Quantum Max Cut on a graph with 7 vertices and 13 edges

On 7 qubits, hᵢⱼ = (1 − SWAPᵢⱼ)/2 projects on a singlet. Bound the top eigenvalue λ of Σ hᵢⱼ over the 13 edges 1–2, 1–7, 2–3, 2–7, 3–4, 3–5, 3–7, 4–5, 4–6, 4–7, 5–6, 5–7, 6–7.

Bounds are rounded outwards (lower ones down, upper ones up). Percentages come from the printed bounds, and the share of λ that the matching achieves is rounded down.

Any state's score bounds λ from below. A maximum cut, {1,3,6,7} | {2,4,5}, misses 1–7, 3–7, 4–5, 6–7, and scores 9/2 as a product state. Singlets on the matching 1–7, 3–5, 4–6 leave 1/4 on the other edges, and score 3 + 10/4 = 5.5.

From above, a star of d edges has Σh ≤ (d+1)/2, so the positive parts of 2⟨h⟩ − 1 form a fractional matching. Its dual, yᵢ + yⱼ ≥ 1 with y = 1/2 on every vertex, gives λ ≤ (13 + 3.5)/2 = 8.25.

Squares of Hermitian operators are nonnegative, and expand by h² = h and {hᵢⱼ, hᵢₖ} = (hᵢⱼ + hᵢₖ − hⱼₖ)/2. Images are under (4 5).
  (8 − 5h₁₂ − 6h₂₃)² = 64 − 40h₁₂ − 45h₂₃ − 15h₁₃, weight 1
  (5 − 3h₂₃ − 2(h₃₄ + h₃₅ + h₃₇))² = 25 − 12h₂₃ − 9(h₃₄ + h₃₅ + h₃₇) − 3(h₂₄ + h₂₅ + h₂₇) − 2(h₄₅ + h₄₇ + h₅₇), weight 16
  (5 − 2h₃₄ − 3(h₄₅ + h₄₆ + h₄₇))² = 25 − 7h₃₄ − 9(h₄₅ + h₄₆ + h₄₇) − 3(h₃₅ + h₃₆ + h₃₇) − 4.5(h₅₆ + h₅₇ + h₆₇), weight 8, 2 images
  (5 − 3(h₄₆ + h₅₆ + h₆₇))² = 25 − 12(h₄₆ + h₅₆ + h₆₇) − 4.5(h₄₅ + h₄₇ + h₅₇), weight 9
  (6 − 2(h₁₇ + h₃₇) − 3(h₄₇ + h₅₇ + h₆₇))² = 36 − 9(h₁₇ + h₃₇) − 12(h₄₇ + h₅₇ + h₆₇) − 2h₁₃ − 3(h₁₄ + h₁₅ + h₁₆ + h₃₄ + h₃₅ + h₃₆) − 4.5(h₄₅ + h₄₆ + h₅₆), weight 5
  (3 − 2(h₁₂ + h₁₇ + h₂₇))² = 9 − 6(h₁₂ + h₁₇ + h₂₇), weight 32
The weighted sum is ≥ 0, with constant 64 + 16×25 + 2×8×25 + 9×25 + 5×36 + 32×9 = 1557. Dropping non-edges, each coefficient of −h should reach 239:
  1–2: 40 + 32×6 = 232, short by 7
  1–7: 5×9 + 32×6 = 237, short by 2
  2–3: 45 + 16×12 = 237, short by 2
  2–7: 16×3 + 32×6 = 240
  3–4, 3–5: 16×9 + 8×7 + 8×3 + 5×3 = 239
  3–7: 16×9 + 2×8×3 + 5×9 = 237, short by 2
  4–5: 16×2 + 2×8×9 + 9×4.5 + 5×4.5 = 239
  4–6, 5–6: 8×9 + 8×4.5 + 9×12 + 5×4.5 = 238.5, short by 0.5 each
  4–7, 5–7: 16×2 + 8×9 + 8×4.5 + 9×4.5 + 5×12 = 240.5
  6–7: 2×8×4.5 + 9×12 + 5×12 = 240
Since h ≤ 1, λ ≤ (1557 + 14)/239 < 6.5733.

Diagonalization certifies 6.12589 ≤ λ ≤ 6.12590. Measured from the lower end, the stars are 35% off and these squares 7.3%. At level k of a hierarchy, a semidefinite program finds the best sum of squares of degree-k polynomials in Paulis or swaps:
  Pauli level 1 (16 moments): λ ≤ 7.6918, 26% off
  swap level 1 (81 moments): λ ≤ 6.2682, 2.3% off
  Pauli level 2 (81 moments): λ ≤ 6.2266, 1.6% off
  swap level 2 (141 moments, 0.5 s): λ ≤ 6.12590, <0.001% off

Uncertified ⟨h⟩ at swap level 1 (in brackets, the top eigenstate), for one edge of each symmetry class: 0.63 (0.41) on 1–2, 0.62 (0.66) on 1–7, 0.73 (0.77) on 2–3, 0.23 (0.37) on 2–7, 0.54 (0.53) on 3–4, 0.30 (0.27) on 3–7, 0.17 (0.00) on 4–5, 0.64 (0.69) on 4–6, 0.46 (0.49) on 4–7, 0.30 (0.22) on 6–7. The relaxation puts 7.699 on the 21 pairs within {1…7}, where a total spin ≥ 1/2 allows (7 − 1)(7 + 3)/8 = 7.5. That constraint alone gives 6.2018, closing 47% of the gap. Summed before rounding, the relaxation puts 4.054 on 3–4, 3–5, 3–7, 4–5, 4–6, 4–7, 5–6, 5–7, 6–7, whose top eigenvalue is ≈ 4.000. That constraint alone gives 6.2590, closing 6% of the gap.

Total spin 7/2 scores 0. For each lower total spin S, the top eigenvalue, and its bound from swap level 1 with ⟨hS²⟩ = S(S+1)⟨h⟩ imposed:
  S = 5/2, irrep [6,1], dimension 7 − 1 = 6: 3.5; bound 3.501
  S = 3/2, irrep [5,2], dimension 21 − 7 = 14: x/2 ≈ 5.281, where x² − 17x + 68 = 0; bound 5.281
  S = 1/2, irrep [4,3], dimension 35 − 21 = 14: 6.126; bound 6.183
Only S = 1/2 has a bound reaching λ.

By the printed squares alone, the matching achieves 5.5/6.5733 ≥ 83.6% of λ.